One qubit and two modes with longitudinal and transverse coupling

With Pauli matrices X, Y, Z and untruncated oscillators a and b, in units of a's quantum,
H = a†a + 0.5b†b + 0.4Z(a + a†) + X(b + b†).
Bound the ground energy E from below, by sums of squares and by constraints on the ground state's moments.

Bounds are rounded outwards (lower ones down, upper ones up). Gaps and percentages come from the printed numbers, unless stated otherwise.

H is real and commutes with X(−1)^(a†a) and Z(−1)^(b†b). A Ritz state with up to 20 quanta gives E ≤ −2.0191293, which is S ≈ 2.02 below the uncoupled level at 0. Dropping the squares A†A with A = 0.4Z + a and 0.5A†A with A = 2X + b leaves −2.16, so E ≥ −2.1600, a gap of 0.070 S.

Any other squares A†A may be dropped too, if what remains acts on the qubit alone. Letting A combine a, a†, b, b† and qubit operators of the same symmetry gives no real gain. Further terms in A, the best pair first:
iYb and iYb†: −2.0259, 95% closed (in their place, the pair with iYa would reach about −2.0259).

Pruned and rounded, such a certificate is H = R + Σ Qᵢⱼvᵢ†vⱼ, with Q positive semidefinite and given by its lower triangle:
v = (Z, a, a†, iYb, iYb†),
Q = [2.009; 0.232, 0.985; 0.168, 0, 0.015; 0.98, 0, 0.084, 0.492; 0.02, 0.084, 0, 0, 0.008].
Expanding reproduces H's terms with oscillators, here up to adjoints:
Za: 0.232 + 0.168 = 0.4
Xb: 0.98 + 0.02 = 1
a†a: 0.985 + 0.015 = 1
b†b: 0.492 + 0.008 = 0.5
iYab: −0.084 + 0.084 = 0
What remains is R = −2.032, so E ≥ −2.032. This short version closes 91% of the first gap.

Allowing every A that is linear in the oscillators is the same as minimizing ⟨H⟩ over moments of degree 2 with all ⟨A†A⟩ ≥ 0, and gives −2.0259. An eigenstate also has ⟨[H, O]⟩ = 0, which that optimum violates. For example, with shares from unrounded bounds:
[H, Xb] = −1 − 0.5Xb + 0.8i(Yab + Ya†b) has the mean 0.056. Imposed alone, it closes 45% of what is left.
[H, Za] = −0.4 − Za − 2i(Yab + Yb†a) has the mean 0.0038. Imposed alone, it closes under 1% of what is left.
A ground state has ⟨O†[H, O]⟩ ≥ 0 as well, since O cannot lower its energy. The cases that limit the fourth moments are
O = a²: ⟨0.8Za†²a + 2a†²a²⟩ ≤ 0.
O = ab: ⟨Xa†b†a + 0.4Za†b†b + 1.5a†b†ab⟩ ≤ 0.
O = b²: ⟨2Xb†²b + b†²b²⟩ ≤ 0.

In the table O runs over the products whose commutator fits the degree, and ⟨Oᵢ†[H, Oⱼ]⟩ is a positive matrix.
constraints | moments | lower bound | gap/S | time
degree 2: squares | 8 | −2.0259 | 0.0034 | 10 ms
and [H, O] | 8 | −2.0211 | 9.8e-4 | 10 ms
and O†[H, O] | 8 | −2.0211 | 9.8e-4 | 20 ms
degree 4: squares alone | 37 | −2.0259 | 0.0034 | 40 ms
and O†[H, O] for O = a², ab, b² | 37 | −2.01952 | 1.9e-4 | 30 ms
and [H, O] | 37 | −2.019226 | 4.8e-5 | 30 ms
and O†[H, O] | 37 | −2.0191326 | 1.6e-6 | 50 ms
Squares of degree 4 alone gain nothing, as their quartic terms cannot cancel. The solver's residuals are bounded with the ground state's ‖aᵏψ‖ ≤ 0.4ᵏ and ‖bᵏψ‖ ≤ 2ᵏ, which follow from taking those powers for O. Maximizing ⟨H⟩ under the last row's constraints gives E ≤ −2.019095 with no trial state.

With ⟨H⟩ held below the Ritz bound, the sixth row encloses these moments of the equal mixture of ground states:
moment | first row's optimum (uncertified) | proved
⟨Za⟩ | −0.066 | [−0.0491, −0.0486]
⟨Xb⟩ | −1.978 | [−1.983, −1.980]
⟨a²⟩ | 0.026 | [0.0194, 0.0197]
⟨a†a⟩ | 0.012 | [0.0028, 0.0031]
⟨b†b⟩ | 3.941 | [3.957, 3.964]